Casimir bounds for Cr₄V as an edge-capped square

Sites 1, 2, 3, 4 are Cr³⁺ (s = 3/2); site 5 is V⁴⁺ (s = 1/2). H = Σ J Sᵢ·Sⱼ over 6 bonds (model values, cm⁻¹):
J = 20 on 1–5, 2–5
J = 16 on 1–4, 2–3, 3–4
J = 8 on 1–2
Bound E₀, the lowest of its 512 energies, by splitting H into solvable pieces.

Bounds are rounded outwards (lower ones down, upper ones up). Gaps, the slack and its shares come from the printed numbers.

If H is a sum of pieces, E₀ is at least the sum of their lowest eigenvalues. S(A) sums the spins on the sites A, so S(A)² = Σ s(s+1) + 2Σ Sᵢ·Sⱼ. Two such spins of sizes a and b, coupled to c (written a ⊗ b → c), have S(A)·S(B) = [c(c+1) − a(a+1) − b(b+1)]/2. Images are under (1 2)(3 4).

Minimizing each bond, E₀ ≥ −8×(3/2)×(3/2 + 1) − 3×16×(3/2)×(3/2 + 1) − 2×20×(1/2)×(3/2 + 1) = −260. That would need S₁·S(2,4,5) = −2×3.75 − 1.25 = −8.75, below its minimum −6.75.

A star is a site with some of its neighbours. A linear program shares the couplings among stars:
  4 S₁·S(2,4,5) ≥ −4×(3/2)×(7/2 + 1) = −27; likewise S₂·S(1,3,5)
  4 S₁·S(4,5) ≥ −4×(3/2)×(2 + 1) = −18; likewise S₂·S(3,5)
  8 S₃·S(2,4) ≥ −8×(3/2)×(3 + 1) = −48; likewise S₄·S(1,3)
  12 S₅·S(1,2) ≥ −12×(1/2)×(3 + 1) = −24
Pairs in several pieces get their full J: 2×4 = 8 on 1–2; 8 + 2×4 = 16 on 1–4; 12 + 2×4 = 20 on 1–5; 2×8 = 16 on 3–4 (and pairs equivalent by symmetry). So E₀ ≥ −2×27 − 2×18 − 2×48 − 24 = −210. No weights do better: ⟨Sᵢ·Sⱼ⟩ = −2.25 on 1–2; −3.5 on 1–4, 2–3; −1 on 1–5, 2–5; −2.5 on 3–4 obeys all such inequalities at this energy. But it makes S(1,2,5)² = 8.25 + 2×(−2.25 − 2×1) = −0.25, below its minimum 0.75.

Adding triangles:
  8 S₁·S(4,5) ≥ −8×(3/2)×(2 + 1) = −36; likewise S₂·S(3,5)
  4 S(1,2,5)² ≥ 4×(1/2)×(3/2) = 3
  8 S₃·S(2,4) ≥ −8×(3/2)×(3 + 1) = −48; likewise S₄·S(1,3)
  4 S₅·S(1,2) ≥ −4×(1/2)×(3 + 1) = −8
Pairs in several pieces get their full J: 2×8 = 16 on 1–4, 3–4; 2×8 + 4 = 20 on 1–5 (and pairs equivalent by symmetry). Subtract the squares' s(s+1) terms, 8×3.75 + 4×0.75 = 33. So E₀ ≥ −2×36 + 3 − 2×48 − 8 − 33 = −206. Bicliques such as S(1,3)·S(2,4) gain nothing.

S(A)², S(B)² and S(A)·S(B) commute, so mixed pieces are solvable too, bonded or not:
  5.55 S(1…5)² ≥ 5.55×(1/2)×(3/2) = 4.1625
  −1.65 S₁·S(2,3) + 1.25 S(2,3)² is least at 3/2 ⊗ 0 → 3/2: −1.65×0 + 1.25×0 = 0 [2 images]
  −10.65 S₃·S(1,5) + 4 S(1,5)² is least at 3/2 ⊗ 1 → 5/2: −10.65×1.5 + 4×2 = −7.975 [2 images]
  2.4 S₃·S(2,4) + 0.6 S(2,4)² is least at 3/2 ⊗ 3 → 3/2: 2.4×(−6) + 0.6×12 = −7.2 [2 images]
  0.9 S₅·S(1,2) + 0.1 S(1,2)² is least at 1/2 ⊗ 2 → 3/2: 0.9×(−1.5) + 0.1×6 = −0.75
  −0.45 S₅·S(3,4) + 0.05 S(3,4)² is least at 1/2 ⊗ 2 → 5/2: −0.45×1 + 0.05×6 = −0.15
Pairs in several pieces get their full J: 11.1 + 0.2 − 2×1.65 = 8 on 1–2; 11.1 + 1.2 − 1.65 − 10.65 = 0 on 1–3; 11.1 + 2.5 + 2.4 = 16 on 1–4; 11.1 + 8 + 0.9 = 20 on 1–5; 11.1 + 2×2.4 + 0.1 = 16 on 3–4; 11.1 − 0.45 − 10.65 = 0 on 3–5 (and pairs equivalent by symmetry). Subtract the squares' s(s+1) terms, 37.9×3.75 + 13.55×0.75 = 152.2875. So E₀ ≥ 4.1625 − 2×7.975 − 2×7.2 − 0.75 − 0.15 − 152.2875 = −179.375.

Any state's mean energy bounds E₀ from above. A collinear state with 2, 4 down frustrates 1–5 and gives −3×36 − 18 − 15 + 15 = −126. In a coupled state Sᵢ acts as gᵢS(A) (projection theorem), with g = 1 at first. Joining A to B adds the energy K times the product S(A)·S(B), where K = Σ J gᵢgⱼ over the bonds between them:
  Align S(2,4) to 3: g = 1/2.
  S(2,4) with S₃, 3 ⊗ 3/2 → 3/2: product (3.75 − 12 − 3.75)/2 = −6, K = 2×16×(1/2) = 16, energy −96; g scales by (12 − 6)/3.75 = 8/5 and −3/5.
  S(2,3,4) with S₅, 3/2 ⊗ 1/2 → 2: product (6 − 3.75 − 0.75)/2 = 0.75, K = 20×(4/5) = 16, energy 12; g scales by (3.75 + 0.75)/6 = 3/4 and 1/4.
  S₁ with S(2,3,4,5), 3/2 ⊗ 2 → 1/2: product (0.75 − 3.75 − 6)/2 = −4.5, K = 8×(3/5) + 16×(3/5) + 20×(1/4) = 19.4, energy −87.3.
So E₀ ≤ −96 + 12 − 87.3 = −171.3, with S = 1/2.

method | certified E₀ | relative gap to −173.98
6 bonds | ≥ −260.00 | 49%
+ 11 stars | ≥ −210.00 | 21%
+ 1 triangle | ≥ −206.00 | 18%
+ 1 biclique | ≥ −206.00 | 18%
9 pieces as above | ≥ −179.38 | 3.1%
best mixed pieces found (<0.1 s) | ≥ −179.32 | 3.1%
SDP, ⟨O†O⟩ ≥ 0 for O linear in the spins (6 moments, <0.1 s) | ≥ −221.10 | 27%
SDP, O quadratic (31 moments, <0.1 s) | ≥ −177.51 | 2.0%
collinear | ≤ −126.00 | 28%
coupled | ≤ −171.30 | 1.5%
diagonalization (blocks ≤ 21, <0.1 s) | −173.99 to −173.98 | 0

Uncertified ⟨Sᵢ·Sⱼ⟩, averaged over images, in the ground state (coupled state in brackets): −1.68 (−2.70) on 1–2, −2.88 (−2.85) on 1–4, −0.55 (−0.26) on 1–5, −2.89 (−3.00) on 3–4. The last split's slack, −173.98 + 179.375 = 5.395, divides among its pieces by how far their means in that state (from unrounded correlations) exceed their minima:
piece | mean | minimum | share with images
−1.65 S₁·S(2,3) + 1.25 S(2,3)² | 1.78 | 0 | 66%
−10.65 S₃·S(1,5) + 4 S(1,5)² | −7.39 | −7.975 | 22%
2.4 S₃·S(2,4) + 0.6 S(2,4)² | −7.05 | −7.2 | 6%
−0.45 S₅·S(3,4) + 0.05 S(3,4)² | 0.04 | −0.15 | 4%
0.9 S₅·S(1,2) + 0.1 S(1,2)² | −0.58 | −0.75 | 3%
5.55 S(1…5)² | 4.1625 | 4.1625 | 0%
Rounding makes the shares total 101%.

Diagonalization finds S = 1/2 for the ground state. It puts other total spins, led by 3/2, above −153.64, so at least 20.34 cm⁻¹ higher.